A quantum dot of 14 unit cubes in three layers

Layer 1:
· · · ·
· A B ·
C D E ·

Layer 2:
· · · F
· G H I
J K L ·

Layer 3:
· · · ·
· · M ·
· · N ·

Layers are stacked along z, with x to the right and y up the page. Bound the lowest eigenvalue λ of the continuum −∇² in the union of A to N, with ψ = 0 on its surface. How much does λ rise when one cube is removed?

Bounds, including those on each rise, are rounded outwards (lower ones down, upper ones up). Gaps and rises come from the printed bounds.

Enlarging the dot lowers λ, so the enclosing 4×3×3 box gives λ ≥ π²(1/16 + 1/9 + 1/9) ≥ 2.810. The ball of the same volume 14, with a radius just under 1.4952, lies lower too (Faber–Krahn), so λ ≥ π²/1.4952² ≥ 4.414. Along a wall-to-wall chord of length ℓ, the kinetic energy is at least π²/ℓ² per unit probability. Summed over the axis-parallel chords through a point, 1/ℓ² is 1/9 + 1/9 + 1/4 = 17/36 in E, H and L; 1/9 + 1/4 + 1/4 = 11/18 in B, D, G and K; 1/4 + 1/4 + 1/4 = 3/4 in A; 1/9 + 1/4 + 1 = 49/36 in C, I, J, M and N; 1/4 + 1 + 1 = 9/4 in F. So λ ≥ 17π²/36 ≥ 4.660.

A plane section, which costs at least its own lowest level (certified separately), can replace two of the chords. Each cube then pays for its section and for the chord normal to it.

normal | sections and their lower bounds | a cheapest cube | λ ≥
x | BEHLMN 3.56; ADGK 4.93; CJ, FI 12.33 | E: 3.56 + π²/9 | 4.65
y | CDEJKLN 3.47; ABGHIM 4.31; F 19.73 | D: 3.47 + π²/4 | 5.93
z | FGHIJKL 4.47; ABCDE 4.69; MN 12.33 | H: 4.47 + π²/9 | 5.56

The inscribed 2×2×2 box ABDEGHKL gives λ ≤ 3π²/4 ≤ 7.403. A better trial state mixes the normalized ground states of four boxes, each extended by zero: u₁ on ABDEGHKL (2×2×2, level 7.403), u₂ on BEHLMN (1×2×3, level 13.44), u₃ on CDEJKL (3×1×2, level 13.44) and u₄ on GHI (3×1×1, level 20.84). Where they overlap, (∫uᵢuⱼ, ∫∇uᵢ·∇uⱼ) is (0.486, 2.94) for u₁u₂ and u₁u₃; (0.291, 1.77) for u₁u₄; (0.174, 0.812) for u₂u₃; (0.307, 1.44) for u₂u₄. These are rounded to the safe side, and ψ = 20u₁ + 2u₂ + 2u₃ + u₄ has ∫ψ² ≥ 501.02 and ∫|∇ψ|² ≤ 3643.016, so λ ≤ 7.272.

Hersch's method gives each shared face its own number p, and adds p∫ψ² over that face to the energy on one side and −p∫ψ² on the other, which changes nothing in total. Each cube then separates into intervals with these Robin coefficients at their ends (∞ at walls), and λ is at least the lowest cube's level. The table gives each interval's two coefficients and its ground state, with rounded constants and coordinates measured within the cube, and adds up the exact levels, each rounded down.

cube | x ends: ground state | y | z | level ≥
A | (∞, 0.1): sin(1.63x) | (−0.3, ∞): sin(1.35(1−y)) | (∞, −0.2): sin(1.43z) | 2.66 + 1.82 + 2.05 = 6.53
B | (−0.1, ∞): sin(1.50(1−x)) | (0.1, ∞): sin(1.63(1−y)) | (∞, −0.4): sin(1.26z) | 2.26 + 2.66 + 1.59 = 6.51
C | (∞, −2.4): sinh(2.36x) | (∞, ∞): sin(πy) | (∞, 0): sin(πz/2) | −5.56 + 9.86 + 2.46 = 6.76
D | (2.4, 0.1): sin(1.19x + 0.46) | (∞, 0.3): sin(1.74y) | (∞, −0.2): sin(1.43z) | 1.42 + 3.03 + 2.05 = 6.50
E | (−0.1, ∞): sin(1.50(1−x)) | (∞, −0.1): sin(1.50y) | (∞, −0.2): sin(1.43z) | 2.26 + 2.26 + 2.05 = 6.57
F | (∞, ∞): sin(πx) | (−3.6, ∞): sinh(3.59(1−y)) | (∞, ∞): sin(πz) | 9.86 − 12.93 + 9.86 = 6.79
G | (∞, −0.3): sin(1.35x) | (−0.3, ∞): sin(1.35(1−y)) | (0.2, ∞): sin(1.69(1−z)) | 1.82 + 1.82 + 2.85 = 6.49
H | (0.3, 3.1): sin(1.37(1−x) + 0.42) | (0.2, ∞): sin(1.69(1−y)) | (0.4, 2.5): sin(1.36(1−z) + 0.50) | 1.87 + 2.85 + 1.84 = 6.56
I | (−3.1, ∞): sinh(3.09(1−x)) | (∞, 3.6): sin(2.53y) | (∞, ∞): sin(πz) | −9.54 + 6.39 + 9.86 = 6.71
J | (∞, −2.4): sinh(2.36x) | (∞, ∞): sin(πy) | (0, ∞): cos(πz/2) | −5.56 + 9.86 + 2.46 = 6.76
K | (2.4, −0.3): sin(0.891x + 0.36) | (∞, 0.3): sin(1.74y) | (0.2, ∞): sin(1.69(1−z)) | 0.79 + 3.03 + 2.85 = 6.67
L | (0.3, ∞): sin(1.74(1−x)) | (∞, −0.2): sin(1.43y) | (0.2, 2.3): sin(1.24(1−z) + 0.49) | 3.03 + 2.05 + 1.53 = 6.61
M | (∞, ∞): sin(πx) | (0.2, ∞): sin(1.69(1−y)) | (−2.5, ∞): sinh(2.46(1−z)) | 9.86 + 2.85 − 6.08 = 6.63
N | (∞, ∞): sin(πx) | (∞, −0.2): sin(1.43y) | (−2.3, ∞): sinh(2.25(1−z)) | 9.86 + 2.05 − 5.06 = 6.85

Hence λ ≥ 6.49, set by G, which beats the planes' 5.93. Subdividing tightens this. Each row below uses the optimal p on its grid for the lower bound, and Rayleigh–Ritz with piecewise triquadratic functions for the upper one. Graded parts grow as 1:3:5 from both ends.

parts per side | numbers p | functions | lower | upper | gap/upper | time
1 | 20 | 43 | 6.58 | 7.00 | 6.0% | 8 ms
2 equal | 248 | 583 | 6.69 | 6.92 | 3.3% | 30 ms
4 equal | 2336 | 5839 | 6.78 | 6.89 | 1.6% | 0.4 s
4 graded | 2336 | 5839 | 6.813 | 6.884 | 1.0% | 0.4 s
6 graded | 8280 | 21143 | 6.843 | 6.880 | 0.54% | 3.6 s

Removing a cube can only raise λ. The same method encloses the new level, here for seven of the cubes, favouring the well-occupied ones, beside the (uncertified) probability that each held before. Rises are measured from [6.843, 6.880].

removed | probability | lower | upper | rise
A | 10% | 9.03 | 9.31 | 31% to 37%
D | 13% | 9.07 | 9.34 | 31% to 37%
E | 10% | 9.07 | 9.40 | 31% to 38%
H, which cuts off FI | 15% | 9.46 | 9.70 | 37% to 42%
K | 14% | 9.69 | 9.97 | 40% to 46%
L | 14% | 9.63 | 9.92 | 39% to 45%
N | 0.5% | 6.987 | 7.044 | 1.5% to 3.0%